⁴⁸Ca in the f7/2–p3/2–p1/2–f5/2 shell model with a quadrupole force

⁴⁸Ca is modelled as eight neutrons outside an inert ⁴⁰Ca core, in the finite basis of the orbits 0f7/2, 1p3/2, 1p1/2 and 0f5/2 at ε = 0, 2.1, 4 and 6.5 MeV. They interact only through the force −0.12 MeV·(r₁r₂/b²)² P₂(cos θ₁₂) between distinct nucleons, for oscillator orbitals of length b. Bound the ground-state energy E, the lowest of 12,022 levels.

Bounds are rounded outwards (lower ones down, upper ones up). Gaps come from the printed numbers, and each set of other percentages is rounded to sum to 100%, counting any unlisted rest.

Some diagonal elements of the interaction V, in MeV:
f7/2–f7/2, J = 0, 2, 4, 6: −0.58, −0.27, 0.19, 0.19
f7/2–p3/2, J = 2…5: −0.36, 0.18, 0.12, 0.27
f7/2–p1/2, J = 3, 4: 0, 0
p3/2–p3/2, J = 0, 2: −0.49, 0.29
p3/2–p1/2, J = 1, 2: 0.49, 0.10
p1/2–p1/2, J = 0: 0
Between J = 0 pairs in f7/2, p3/2, p1/2, f5/2, V ≈ [−0.58, −0.61, 0, −0.08; −0.61, −0.49, −0.69, −0.12; 0, −0.69, 0, −0.58; −0.08, −0.12, −0.58, −0.56].

Average over all determinants of (f7/2)⁸. Pair counts times means of the unrounded V are 28·0.0827 for f7/2–f7/2. With Σε = 0, this centroid gives E ≤ 2.32.

H is the sum over 28 pairs of V + (ε₁ + ε₂)/7, whose lowest eigenvalues are at least −1.023 (J = 0), −0.760 (J = 2), −0.370 (J = 4) and −0.249 (J = 2). So E ≥ 28·(−1.023) ≥ −28.65. By Yang's bound one pair state holds at most 8·14/(2·20) = 14/5 pairs, so filling the multiplets gives E ≥ (14/5)·(−1.023) + 14·(−0.760) + (56/5)·(−0.370) ≥ −17.65.

Minimizing ⟨H⟩ over two-body density matrices that obey necessary conditions gives a lower bound. Coupled to good angular momentum, the matrix has 94 entries. D, Q and G require ⟨O†O⟩ ≥ 0 for O = aa, a†a† and a†a, and T1 and T2 require ⟨O†O + OO†⟩ ≥ 0 for a†a†a† and a†a†a, in blocks labelled by the rank of O. Where a row's optimum clearly violates a block not yet imposed, one is named.
conditions | blocks, largest size | E ≥ | gap | violated eigenvalue | time
D | 7, 8 | −28.644 | 2053% | G(1): −3.8 | 50 ms
DQ | 14, 8 | −24.007 | 1742% | G(1): −3.0 | 80 ms
DG | 15, 13 | 1.866 | 5.5% | Q(4): −0.0032 | 0.2 s
DQG | 22, 13 | 1.870 | 5.2% | T2(7/2): −0.014 | 0.1 s
+T1 | 31, 28 | 1.912 | 2.4% | T2(7/2): −0.0058 | 0.6 s
+T2 | 41, 89 | 1.936 | 0.81% | – | 5 s
From above, Hartree–Fock (0.1 s) gives 2.315, seniority 0 (20 states, 20 ms) gives 2.199 and diagonalization (12,022 states, 1 s) gives 1.948. So 1.936 ≤ E ≤ 1.948 MeV, with the lower bound from the +T2 row, whose own certificate isn't printed. Gaps to that upper bound are shares of 1.49 MeV, the depth of V's lowest eigenvalue.

In the trial state, the DQG certificate's squares make up its gap of 0.078 MeV (G 91%, D 5%, Q 4%). Of its 8 G blocks, these matter most. Listed, from unrounded values, are the lowest eigenvalue at the DQ optimum, the MeV lost if the block is dropped, its squares' value in the trial state, and the main transitions in its leading square.
block | eigenvalue | loss | value | transitions
(1) | −3.00 | 0.56 | 0.01 | 37% f7/2→f7/2, 25% f5/2→p3/2, 23% p3/2→p3/2
(2) | −3.00 | 0.43 | 0.03 | 41% p3/2→f7/2, 27% f5/2→f7/2, 14% p1/2→p3/2
(3) | −3.00 | 0.42 | 0.02 | 35% p3/2→f7/2, 22% f5/2→f7/2, 14% f5/2→p3/2
(4) | −3.00 | 0.051 | 0.005 | 36% p1/2→f7/2, 26% f5/2→p3/2, 25% f5/2→f7/2

The orbits' occupations (uncertified), and the number of pairs in the fullest J = 0 state, with I the total spin:
optimum | f7/2 | p3/2 | p1/2 | f5/2 | pairs | ⟨I²⟩
DQ | 4.00 | 2.00 | 1.00 | 1.00 | 28.00 | −480.0
DQG | 7.70 | 0.26 | 0.02 | 0.02 | 1.01 | 0.2
+T1 | 7.76 | 0.22 | 0.01 | 0.01 | 1.04 | 0.008
+T2 | 7.80 | 0.19 | 0.01 | 0.01 | 1.01 | 0.05
Hartree–Fock | 8.00 | 0 | 0 | 0 | 1.00 | 0
seniority 0 | 7.93 | 0.07 | <0.001 | <0.001 | 1.05 | 0
diagonalization | 7.82 | 0.17 | 0.002 | 0.01 | 1.01 | 0

The lowest level of each of these spins, with the same H, has these two lower bounds and upper bound:
I | DQG | +T2 | E ≤
0 | 1.87 | 1.94 | 1.95
2 | 2.11 | 2.27 | 3.79
4 | 2.80 | 3.17 | 3.80
6 | 3.95 | 4.66 | 5.67
8 | 5.54 | 6.83 | 7.29
10 | 7.63 | 9.87 | 10.92
Above the I = 0 level, I = 2 lies at 0.32 to 1.85, I = 4 lies at 1.22 to 1.86 and I = 6 lies at 2.71 to 3.73 MeV, and I = 8 and 10 lie above it too.